Bounds from concavity in the spinless t–V model on the square-kagome lattice at n = 2/3

Spinless fermions move on an infinite two-dimensional lattice with sites A, B, C, D, E and F in each cell. Each cell's bonds, with the far end's cell offset in brackets, are of two types:
  α: A–B, A–C, B–D, C–D
  β: A–E, A–F, B–E, C–F, E–C(1,0), E–D(1,0), F–B(0,1), F–D(0,1)
Each site has four bonds.

  H = Σ_bonds [−t T_ij + V n_i n_j],

with T_ij = c†_i c_j + h.c. and n_i = c†_i c_i. Here t = 1 and V = 1.5. There are n = 2/3 fermions per site, or 4 per cell, and e is the ground-state energy per site. What do energy bounds at other values of V prove about w = ⟨∂H/∂V⟩ per site, in any ground state at V = 1.5?

Bounds on e and w are rounded outwards (lower ones down, upper ones up). Gaps come from the printed numbers.

Here w = (2/3)⟨n_i n_j on α bonds⟩ + (4/3)⟨n_i n_j on β bonds⟩, averaged over equivalent terms. The ground state at V = 1.5 is a trial state at any other V, so e(V) ≤ e(1.5) + (V − 1.5)w. A lower bound at a larger V therefore limits w from below, and one at a smaller V from above.

Lower bounds come from Anderson's argument. In a symmetry-averaged state equivalent terms have equal means, so one cell of H − μ Σ n_i has the same mean as any cluster operator h with the same total coefficient for each type of term. That mean is at least the lowest level of h over all particle numbers. The equivalent sites are A ~ B ~ C ~ D and E ~ F. The coefficients are optimized on the sites A00 B00 C00 D00 E00 F00, and then on A01 B01 C01 D01 E01 F01 F10 A11 B11 C11 D11 E11 F11, in 5 s a point. Sites are named by position, so B10 is site B of cell (1,0). Upper bounds are from mean-field states or strips in matrix-product states of bond dimension up to 64. The gap between the two is given relative to the energy that the upper bound gains over uncorrelated sites, filled at random.

At V = 1.5, with sites numbered from 1 as listed, the coefficients on six sites, at μ = 5.89, round to
  h = −4.02(T_12 + T_13)/2 + 0.02(T_24 + T_34)/2 − 5.2(T_15 + T_16)/2 − 2.8(T_25 + T_36)/2 + 6(n_1 n_2 + n_1 n_3)/2 + 7(n_1 n_5 + n_1 n_6)/2 + 5(n_2 n_5 + n_3 n_6)/2 − 13.88 n_1 − 9.68(n_2 + n_3)/2 − 11.78(n_5 + n_6)/2.
With 0, 1, 2, … fermions the lowest levels are about 0.00, −16.19, −20.57, −21.035, −21.035, −21.031, −17.34. The proved minimum gives e ≥ [−21.0350 + 5.89 × 4]/6 ≥ 0.420. A separate certificate, not shown, has less rounded coefficients, and its own minimum over all particle numbers gives 0.421.

At V = 3, the coefficients on six sites, at μ = 10.1, round to
  h = −4(T_12 + T_13)/2 − 5.85(T_15 + T_16)/2 − 2.15(T_25 + T_36)/2 + 12(n_1 n_2 + n_1 n_3)/2 + 14.59(n_1 n_5 + n_1 n_6)/2 + 9.41(n_2 n_5 + n_3 n_6)/2 − 24.16 n_1 − 16.25(n_2 + n_3)/2 + 0.01 n_4 − 20.2(n_5 + n_6)/2.
The levels are about 0.00, −25.80, −30.42, −31.434, −31.437, −31.427, −24.60. The proved minimum gives e ≥ [−31.4372 + 10.1 × 4]/6 ≥ 1.493. A separate certificate with less rounded coefficients gives 1.495.

The table's other lower bounds, including all those on 13 sites, come from separate certificates that are not shown. Unless stated otherwise, what follows uses the better lower bound in each row.
V | lower bound, 6 sites | lower bound, 13 sites | upper bound | uncorrelated sites | gap
0 | −0.667 | −0.667 | – | – | –
0.375 | −0.394 | −0.365 | – | – | –
0.75 | −0.122 | −0.069 | −0.045 | 0.667 | 3.4%
1.125 | 0.150 | 0.222 | – | – | –
1.5 | 0.421 | 0.509 | 0.559 | 1.333 | 6.5%
2.25 | 0.960 | 1.071 | – | – | –
3 | 1.495 | 1.622 | 1.699 | 2.667 | 8.0%
4.5 | 2.555 | 2.696 | – | – | –
6 | 3.604 | 3.746 | – | – | –

The chords from V = 1.5 are:
  to 0: w ≤ (0.559 + 0.667)/1.5 ≤ 0.818
  to 0.375: w ≤ (0.559 + 0.365)/1.125 ≤ 0.822
  to 0.75: w ≤ (0.559 + 0.069)/0.75 ≤ 0.838
  to 1.125: w ≤ (0.559 − 0.222)/0.375 ≤ 0.899
  to 2.25: w ≥ (1.071 − 0.559)/0.75 ≥ 0.682
  to 3: w ≥ (1.622 − 0.559)/1.5 ≥ 0.708
  to 4.5: w ≥ (2.696 − 0.559)/3 ≥ 0.712
  to 6: w ≥ (3.746 − 0.559)/4.5 ≥ 0.708
So 0.712 ≤ w ≤ 0.818, from V = 4.5 and 0. The trial state has 0.786 (uncertified). With six sites the range is 0.676 to 0.818. The short chord to 2.25 is not the best, and over so small a step the gap 0.05 amounts to 0.067 in w.

At V = 0.75 the best chords go to 2.25 and 0: w ≥ (1.071 + 0.045)/1.5 ≥ 0.744 and w ≤ (−0.045 + 0.667)/0.75 ≤ 0.830, against 0.828 in the trial state.
At V = 3 the best chords go to 6 and 0.75: w ≥ (3.746 − 1.699)/3 ≥ 0.682 and w ≤ (1.699 + 0.069)/2.25 ≤ 0.786, against 0.741 in the trial state.
These two ranges overlap, so they do not prove that w changes at all. Concavity also fills in the table: e(1.875) is at least the average of 0.509 and 1.071, so at least 0.790, and at most 0.559 + 0.375 × (0.818) ≤ 0.866.